Saturation field of competing exchange on the J₁–J₂ pyrochlore lattice, J = (−1, 0.5)

Spins 1/2 sit on the infinite J₁–J₂ pyrochlore lattice. Its 3D cell has four sites (A1 to A4), and A2(0,0,1) is A2 shifted by (0,0,1) cells. Each cell's 36 bonds form two symmetry classes:
class 1, J₁ = −1: A1–A2, A1–A2(0,0,1), A1–A3, A1–A3(1,0,0), A1–A4, A1–A4(0,1,0), A2–A3(1,0,0), A2–A3(0,0,−1), A2–A4(0,1,0), A2–A4(0,0,−1), A3–A4, A3–A4(−1,1,0) (first neighbours, making a connected net)
class 2, J₂ = 0.5: A1–A2(−1,0,0), A1–A2(0,−1,0), A1–A2(1,0,1), A1–A2(0,1,1), A1–A3(0,1,0), A1–A3(0,0,−1), A1–A3(1,−1,0), A1–A3(1,0,1), A1–A4(1,0,0), A1–A4(0,0,−1), A1–A4(−1,1,0), A1–A4(0,1,1), A2–A3, A2–A3(0,1,0), A2–A3(1,0,−1), A2–A3(1,−1,−1), A2–A4, A2–A4(1,0,0), A2–A4(0,1,−1), A2–A4(−1,1,−1), A3–A4(−1,0,0), A3–A4(0,1,0), A3–A4(−1,0,−1), A3–A4(0,1,1) (second neighbours, making a connected net)
H = Σ J Sᵢ·Sⱼ − h Σ Sᶻᵢ counts each bond once, with ħ = 1. Bound h*, the least h at which the fully polarized state is a ground state.

Bounds, including the single magnon's threshold, are rounded outwards (lower ones down, upper ones up). Gaps and percentages come from the printed bounds, but the figure after “at least” is the exact difference, rounded down.

Let p₁, p₂ average the singlet projector Π = 1/4 − S·S by class, and n average ν = 1/2 − Sᶻ. A cell's energy exceeds the polarized state's by 12p₁ − 12p₂ + 4hn. Since 0 ≤ Πᵢⱼ ≤ νᵢ + νⱼ, and the antiferromagnetic couplings sum to 6 at A1, h* ≤ 6.

Give a magnon, or one flipped spin, the amplitudes u = 1, 0, 1, 0 on A1, A2, A3, A4, changing sign with each step along the second or third axis. A bond's Π is then (Δu)²/2, and by class Σ(Δu)² is 8 × 1² = 8 and 16 × 1² + 4 × 2² = 32. So h* ≥ (−8 + 0.5 × 32)/(2 × 2) = 2.

Each of these optimized states lies below the polarized one for h under its entry, by interval arithmetic.
state | h* ≥
one magnon, with Bloch phases (0°, 132°, 132°) per cell | 2.151
two magnons over 3000 nearby relative positions, with Bloch phases (0°, 0°, 0°) per cell | 2.206
24 unentangled spins, repeated by (2,−1,0) (1,0,2) (1,−2,0), with n = 0.04 | 2.015
one 16-site cluster, repeated by (1,1,1) (1,0,2) (1,−1,−1), with n = 0.07 | 1.986
one 16-site cluster joined by four 4-site gates, repeated by (1,1,1) (1,0,2) (1,−1,−1), with n = 0.09 | 2.003
A search for compact bound states of three or four magnons found none that beats one magnon.

Spread the coefficients of 12p₁ − 12p₂ + 4hn over a cluster to make an operator W, perhaps with added terms whose weights cancel over equivalent places. If W ≥ 0, then summing its symmetry copies shows that no state lies below the polarized one, so h* ≤ h. Here are six of 50 clusters tried with tuned weights, each the best trade-off of bound and simplicity in its size range, except V, picked as a weaker contrast:
I, a triangle with two of its 33 neighbours: A1, A2, A4, A2(0,−1,0), A4(0,0,−1)
II, a triangle with four of its 33 neighbours: A1, A2, A4, A2(0,−1,0), A4(0,0,−1), A3(0,0,−1), A3(1,−1,0)
III, a triangle with six of its 33 neighbours: A1, A2, A4, A3, A3(1,0,0), A2(0,0,1), A4(0,1,0), A2(0,−1,0), A4(0,0,−1)
IV, a square with eight of its 42 neighbours: A1, A2, A1(−1,0,−1), A2(−1,0,0), A3, A3(0,0,−1), A3(0,1,0), A3(0,−1,−1), A4, A4(0,0,−1), A4(−1,1,0), A4(−1,1,−1)
V, a class-1 triangle with nine of its 31 neighbours: A1, A2, A4(0,1,0), A3, A3(0,1,0), A3(0,0,−1), A2(−1,0,0), A1(−1,1,0), A1(−1,0,−1), A2(−1,1,0), A4(−1,1,0), A4(−1,1,−1)
VI, a class-1 bond with ten of its 26 neighbours and two further sites: A1, A2, A3(1,0,0), A4(0,1,0), A3, A4, A3(0,0,−1), A4(0,0,−1), A3(0,−1,−1), A4(−1,0,−1), A2(−1,0,0), A2(0,−1,0), A1(−1,0,−1), A1(0,−1,−1)
The table has the best h at which a search by Newton's method certified each, to 0.001, with the number of free weights in brackets.
cluster | sites | equal weights | tuned weights | added pair terms | added three-site terms | gap relative to 2.206 | seconds
I | 5 | 4.527 | 3.237 (5) | 3.184 (11) | 3.026 (24) | 37% | 0.7
II | 7 | 6.469 | 3.072 (9) | 2.988 (23) | 2.956 (60) | 34% | 3
III | 9 | 4.610 | 2.992 (16) | 2.894 (44) | not run | 31% | 4
IV | 12 | 4.073 | 2.782 (11) | 2.678 (37) | not run | 21% | 12
V | 12 | 2.928 | 2.806 (1) | 2.804 (3) | not run | 27% | 3
VI | 14 | 3.203 | 2.733 (18) | 2.643 (60) | not run | 20% | 33

At h = 2.79, number the sites of IV from 1 to 12 and share out these weights evenly:
Π, class 1, total 12: 3.96 over 1–2, 3–4; 5.59 over 1–5, 2–6, 3–6, 4–5; 2.15 over 1–9, 2–10, 3–12, 4–11; 0.3 over 5–9, 5–11, 6–10, 6–12
Π, class 2, total −12: −1.53 over 1–4, 2–3; −2.56 over 1–6, 2–5, 3–5, 4–6; −1.83 over 1–7, 2–7, 3–8, 4–8; −1.86 over 1–10, 2–9, 3–11, 4–12; −2.43 over 1–11, 2–12, 3–10, 4–9; −1.79 over 7–11, 7–12, 8–9, 8–10
ν, total 11.16: 4.92 over 1, 2, 3, 4; 0.59 over 5, 6; 2.43 over 7, 8; 3.22 over 9, 10, 11, 12
With 1 to 6 flipped spins, W's lowest levels are 0.0040, 0.0050, 0.14, 0.39, 0.80, 1.5, and no other sector of flipped spins goes below the least of them. Interval Cholesky factorization proves W ≥ 0.0040 outside the polarized state, where it vanishes, so h* ≤ 2.79. The table's 2.782 comes from a separate certificate at that h, with the weights tuned to seven decimals.

The best upper bound is the table's entry for VI with added pair terms, whose certificate isn't printed. So 2.206 ≤ h* ≤ 2.643. Cluster VI closes 88% of the distance from 6 to 2.206. The softest single magnon found would put the threshold at 2.151, which the state of two magnons proves too low by at least 0.054.